Casimir bounds for spins 1 on a triangulated polyhedron with 14 vertices

All 14 sites have spin s = 1. H = Σ J Sᵢ·Sⱼ over 36 bonds:
J = 1 on the path 1–2–…–14, 1–3, 1–4, 1–5, 2–5, 2–6, 2–7, 3–7, 3–8, 4–8, 4–9, 5–9, 6–9, 6–10, 6–14, 7–12, 7–14, 8–11, 8–12, 9–11, 10–13, 10–14, 11–13, 12–14
Bound E₀, the lowest of its 4,782,969 energies, by splitting H into solvable pieces.

Bounds are rounded outwards (lower ones down, upper ones up). Gaps, the slack and its shares come from the printed numbers.

If H is a sum of pieces, E₀ is at least the sum of their lowest eigenvalues. S(A) sums the spins on the sites A, so S(A)² = Σ s(s+1) + 2Σ Sᵢ·Sⱼ. Two such spins of sizes a and b, coupled to c (written a ⊗ b → c), have S(A)·S(B) = [c(c+1) − a(a+1) − b(b+1)]/2. Images are under the 16 symmetries generated by (3 5)(6 7)(8 9)(10 12), (2 3 4 5)(6 7 8 9)(10 14 12 11) and (1 13)(2 10)(3 11)(4 12)(5 14)(7 9).

Minimizing each bond, E₀ ≥ −36×1×(1 + 1) = −72. That would need S₆·S(2,5,7,9,10,14) = −6×2 = −12, below its minimum −7.

A star is a site with some of its neighbours. A linear program shares the couplings among stars:
  0.5 S₆·S(2,5,7,9,10,14) ≥ −0.5×1×(6 + 1) = −3.5; likewise S₇·S(2,3,6,8,12,14), S₈·S(3,4,7,9,11,12) and S₉·S(4,5,6,8,10,11)
  0.5 S₂·S(1,3,5,6,7) ≥ −0.5×1×(5 + 1) = −3 [8 images]
  0.5 S₁·S(2,3,4,5) ≥ −0.5×1×(4 + 1) = −2.5; likewise S₁₃·S(10,11,12,14)
Pairs in several pieces get their full J: 2×0.5 = 1 on 1–2, 2–3, 2–6, 6–7 (and pairs equivalent by symmetry). So E₀ ≥ −4×3.5 − 8×3 − 2×2.5 = −43. No weights do better: ⟨Sᵢ·Sⱼ⟩ = −1.25 on 1–2; −1.375 on 2–3; −1 on 2–6; −1.5 on 6–7 (and images) obeys all such inequalities at this energy. But it makes S(1,2,3)² = 6 + 2×(−2×1.25 − 1.375) = −1.75, below its minimum 0.

Adding triangles:
  0.25 S(1,2,3)² ≥ 0 [8 images]
  0.25 S(2,3,7)² ≥ 0 [8 images]
  0.25 S(2,6,7)² ≥ 0 [8 images]
Pairs in several pieces get their full J: 2×0.5 = 1 on 1–2, 2–3, 2–6, 6–7 (and pairs equivalent by symmetry). Subtract the squares' s(s+1) terms, 18×2 = 36. So E₀ ≥ −36. Bicliques such as S(2,4)·S(1,3,5) gain nothing.

S(A)², S(B)² and S(A)·S(B) commute, so mixed pieces are solvable too, bonded or not:
  0.26 S₆·S(2,5,7,9,10,14) + 0.04 S(2,5,7,9,10,14)² is least at 1 ⊗ 3 → 2: 0.26×(−4) + 0.04×12 = −0.56 [4 images]
  0.36 S₂·S(1,3,5,6,7) + 0.06 S(1,3,5,6,7)² is least at 1 ⊗ 3 → 2: 0.36×(−4) + 0.06×12 = −0.72 [8 images]
  −0.08 S(2,3,7)·S(4,5,9) + 0.03 S(2,3,7)² + 0.03 S(4,5,9)² is least at 3 ⊗ 3 → 6: −0.08×9 + 0.03×12 + 0.03×12 = 0 [4 images]
  0.48 S₁·S(2,3,4,5) + 0.083 S(2,3,4,5)² is least at 1 ⊗ 2 → 1: 0.48×(−3) + 0.083×6 = −0.942 [2 images]
  −0.12 S(1,2)·S(4,8,9) + 0.02 S(1,2)² + 0.06 S(4,8,9)² is least at 2 ⊗ 2 → 4: −0.12×4 + 0.02×6 + 0.06×6 = 0 [8 images]
  −0.04 S(2,3)·S(7,12,14) + 0.007 S(2,3)² + 0.02 S(7,12,14)² is least at 0 ⊗ 0 → 0: −0.04×0 + 0.007×0 + 0.02×0 = 0 [8 images]
  −0.006 S₂·S₄ ≥ −0.006×1×1 = −0.006; likewise S₃·S₅, S₁₀·S₁₂ and S₁₁·S₁₄
Pairs in several pieces get their full J: 0.48 + 0.36 + 2×0.12 + 0.04 − 0.12 = 1 on 1–2; 2×0.12 − 2×0.12 = 0 on 1–6; 2×0.36 + 0.166 + 0.08 + 0.06 + 0.04 + 0.014 − 0.08 = 1 on 2–3; 0.166 + 2×0.12 − 0.006 − 2×0.08 − 2×0.12 = 0 on 2–4; 0.36 + 0.26 + 2×0.12 + 0.08 + 0.06 + 0.04 − 0.04 = 1 on 2–6; 0.12 + 0.08 − 0.08 − 0.12 = 0 on 2–8; 0.08 − 2×0.04 = 0 on 2–10; 2×0.08 − 4×0.04 = 0 on 2–14; 2×0.26 + 4×0.12 = 1 on 6–7; 2×0.08 − 2×0.08 = 0 on 6–8 (and pairs equivalent by symmetry). Subtract the squares' s(s+1) terms, 7.096×2 = 14.192. So E₀ ≥ −4×0.56 − 8×0.72 − 2×0.942 − 4×0.006 − 14.192 = −24.1.

Any state's mean energy bounds E₀ from above. A collinear state with 2, 4, 6, 8, 10, 12 down frustrates 1–3, 1–5, 2–6, 3–7, 4–8, 5–9, 6–10, 7–14, 8–12, 9–11, 11–13, 13–14 and gives −24×1 + 12×1 = −12. In a coupled state Sᵢ acts as gᵢS(A) (projection theorem), with g = 1 at first. Joining A to B adds the energy K times the product S(A)·S(B), where K = Σ J gᵢgⱼ over the bonds between them:
  Align S(2,4) to 2: g = 1/2.
  Align S(3,5) to 2: g = 1/2.
  Align S(6,8) to 2: g = 1/2.
  Align S(7,9) to 2: g = 1/2.
  Align S(10,12) to 2: g = 1/2.
  Align S(11,14) to 2: g = 1/2.
  S(2,4) with S(3,5), 2 ⊗ 2 → 1: product (2 − 6 − 6)/2 = −5, K = 4×1×(1/2)×(1/2) = 1, energy −5; g scales by 1/2 and 1/2.
  S(10,12) with S(11,14), 2 ⊗ 2 → 1: product (2 − 6 − 6)/2 = −5, K = 4×1×(1/2)×(1/2) = 1, energy −5; g scales by 1/2 and 1/2.
  S₁ with S(2,3,4,5), 1 ⊗ 1 → 0: product (0 − 2 − 2)/2 = −2, K = 4×1×(1/4) = 1, energy −2.
  S(6,8) with S(7,9), 2 ⊗ 2 → 0: product (0 − 6 − 6)/2 = −6, K = 4×1×(1/2)×(1/2) = 1, energy −6.
  S(10,11,12,14) with S₁₃, 1 ⊗ 1 → 0: product (0 − 2 − 2)/2 = −2, K = 4×1×(1/4) = 1, energy −2.
So E₀ ≤ −2×5 − 2×2 − 6 = −20, with S = 0.

method | certified E₀ | relative gap to −20.960
36 bonds | ≥ −72.000 | 244%
+ 458 stars | ≥ −43.000 | 105%
+ 24 triangles | ≥ −36.000 | 72%
+ 43 bicliques | ≥ −36.000 | 72%
38 pieces as above | ≥ −24.100 | 15%
best mixed pieces found on pairs, ≤ 6 connected sites, stars or bicliques (0.2 s) | ≥ −24.029 | 15%
SDP, ⟨O†O⟩ ≥ 0 for O linear in the spins (13 moments, <0.1 s) | ≥ −28.001 | 34%
SDP, O quadratic (350 moments, 0.5 s) | ≥ −22.312 | 6.5%
collinear | ≤ −12.000 | 43%
coupled | ≤ −20.000 | 4.6%
matrix-product state (80 multiplets kept, S = 0, 2 s) | ≤ −20.960 | 0

Uncertified ⟨Sᵢ·Sⱼ⟩, averaged over images, in the matrix-product state (coupled state in brackets): −0.703 (−0.500) on 1–2, −0.593 (−1.250) on 2–3, −0.540 (0.000) on 2–6, −0.490 (−1.500) on 6–7. The last split's slack, −20.96 + 24.1 = 3.14, divides among its pieces by how far their means in that state (from unrounded correlations) exceed their minima:
piece | mean | minimum | share with images
−0.12 S(1,2)·S(4,8,9) + 0.02 S(1,2)² + 0.06 S(4,8,9)² | 0.139 | 0 | 35%
−0.04 S(2,3)·S(7,12,14) + 0.007 S(2,3)² + 0.02 S(7,12,14)² | 0.074 | 0 | 19%
0.36 S₂·S(1,3,5,6,7) + 0.06 S(1,3,5,6,7)² | −0.656 | −0.72 | 16%
−0.08 S(2,3,7)·S(4,5,9) + 0.03 S(2,3,7)² + 0.03 S(4,5,9)² | 0.126 | 0 | 16%
0.26 S₆·S(2,5,7,9,10,14) + 0.04 S(2,5,7,9,10,14)² | −0.492 | −0.56 | 9%
0.48 S₁·S(2,3,4,5) + 0.083 S(2,3,4,5)² | −0.870 | −0.942 | 5%
−0.006 S₂·S₄ | −0.004 | −0.006 | <0.5%